Extinction rate of a population with dormancy

Each site of an infinite chain is empty (0) or holds a particle (active, A, or dormant, D). Strings of adjacent sites change as follows:
A → 0 at rate 1
A → D at rate 2
D → A at rate 1.5
A0 → AA and 0A → AA at rate 0.5 each
D → 0 at rate 1
Bound the gap α above the empty state: the supremum of the rates at which the mean particle number decays exponentially from every finite start.

Bounds are rounded outwards (lower ones down, upper ones up). Percentages come from the printed bounds.

Let [w] count the occurrences of a pattern w, with * for any site, and let a prime denote the expected rate of change. Empty sites can be eliminated, as in [A0] = [A] − [AA] − [AD]. Then
[A]′ = −2[A] + 1.5[D] − [AA] − 0.5[AD] − 0.5[DA]
[D]′ = 2[A] − 2.5[D]
[AA]′ = [A] − 7[AA] + [AD] + [DA] + [A*A] − [AAA] − [ADA]
[AD]′ = 2[AA] − 5.5[AD] + 1.5[DD] + 0.5[A*D] − 0.5[AAD] − 0.5[ADD]
[DA]′ = 2[AA] − 5.5[DA] + 1.5[DD] + 0.5[D*A] − 0.5[DAA] − 0.5[DDA]
[DD]′ = 2[AD] + 2[DA] − 5[DD]

Lower bounds. These equations need not close. It is enough to find a combination F, at least a multiple of the particle number, with F′ ≤ −γF in every finite configuration; then α ≥ γ.
- F = 4[A] + 3[D] has F′ = −2[A] − 1.5[D] − 4[AA] − 2[AD] − 2[DA]. On the configurations A, D, AA, AD, DA, DD, −F′/F is 0.50, 0.50, 1.00, 0.79, 0.79, 0.50. In general −F′ − 0.5F = 4[AA] + 2[AD] + 2[DA] ≥ 0, so α ≥ 0.5.
- F = 30[A] + 25[D] − 9[AA] − 7[AD] − 7[DA] − 5[DD] = 21[A] + 20[D] + 7[0A] + 5[0D] + 2[A0] has F′ = −19[A] − 17.5[D] + 5[AA] + 4.5[AD] + 4.5[DA] + 4[DD] − 9[A*A] − 3.5[A*D] + 9[AAA] + 3.5[AAD] + 9[ADA] + 3.5[ADD] − 3.5[D*A] + 3.5[DAA] + 3.5[DDA]. On the configurations A, D, AA, AD, DA, DD, −F′/F is 0.63, 0.70, 0.65, 0.67, 0.67, 0.69. In general −F′ − 0.63F = 0.1[A] + 0.9[D] + 0.76[0D] + 0.67[AA] + 0.67[AD] + 0.09[D0] + 9[A0A] + 3.5[A0D] + 3.5[D0A] ≥ 0, so α ≥ 0.63.

Upper bounds. Ending the process once its particles span more than 2 sites only speeds the decay. The shapes A, D, AA, AD, DA, DD then have the generator G = [[−4,2,1,0,0,0], [1.5,−2.5,0,0,0,0], [2,0,−7,2,2,0], [1,1,1.5,−6,0,2], [1,1,1.5,0,−6,2], [0,2,0,1.5,1.5,−5]]. The vector f = (24, 23, 28, 31, 31, 34) has −Gf = (22, 21.5, 24, 29, 29, 31) ≤ 0.936f, so α ≤ 0.936. Widths 1, 2, 3, 5, 7 with f optimized give 1.37, 0.922, 0.763, 0.685, 0.6745 (the last in 2 s).

An F with F′ ≥ −γF likewise gives α ≤ γ. Linear programs over the patterns up to each length, verified in integers, give:
length | α ≥ | α ≤ | seconds
1 | 0.500 | 1.00 | 0.2
2 | 0.6679 | 0.760 | 0.2
3 | 0.6724 | 0.701 | 0.3
4 | 0.6728 | 0.6823 | 0.7
5 | 0.6728 | 0.6761 | 9

So 0.6728 ≤ α ≤ 0.6745, a width of 0.25% of the upper bound. Counts of single sites reach 74% of the upper bound.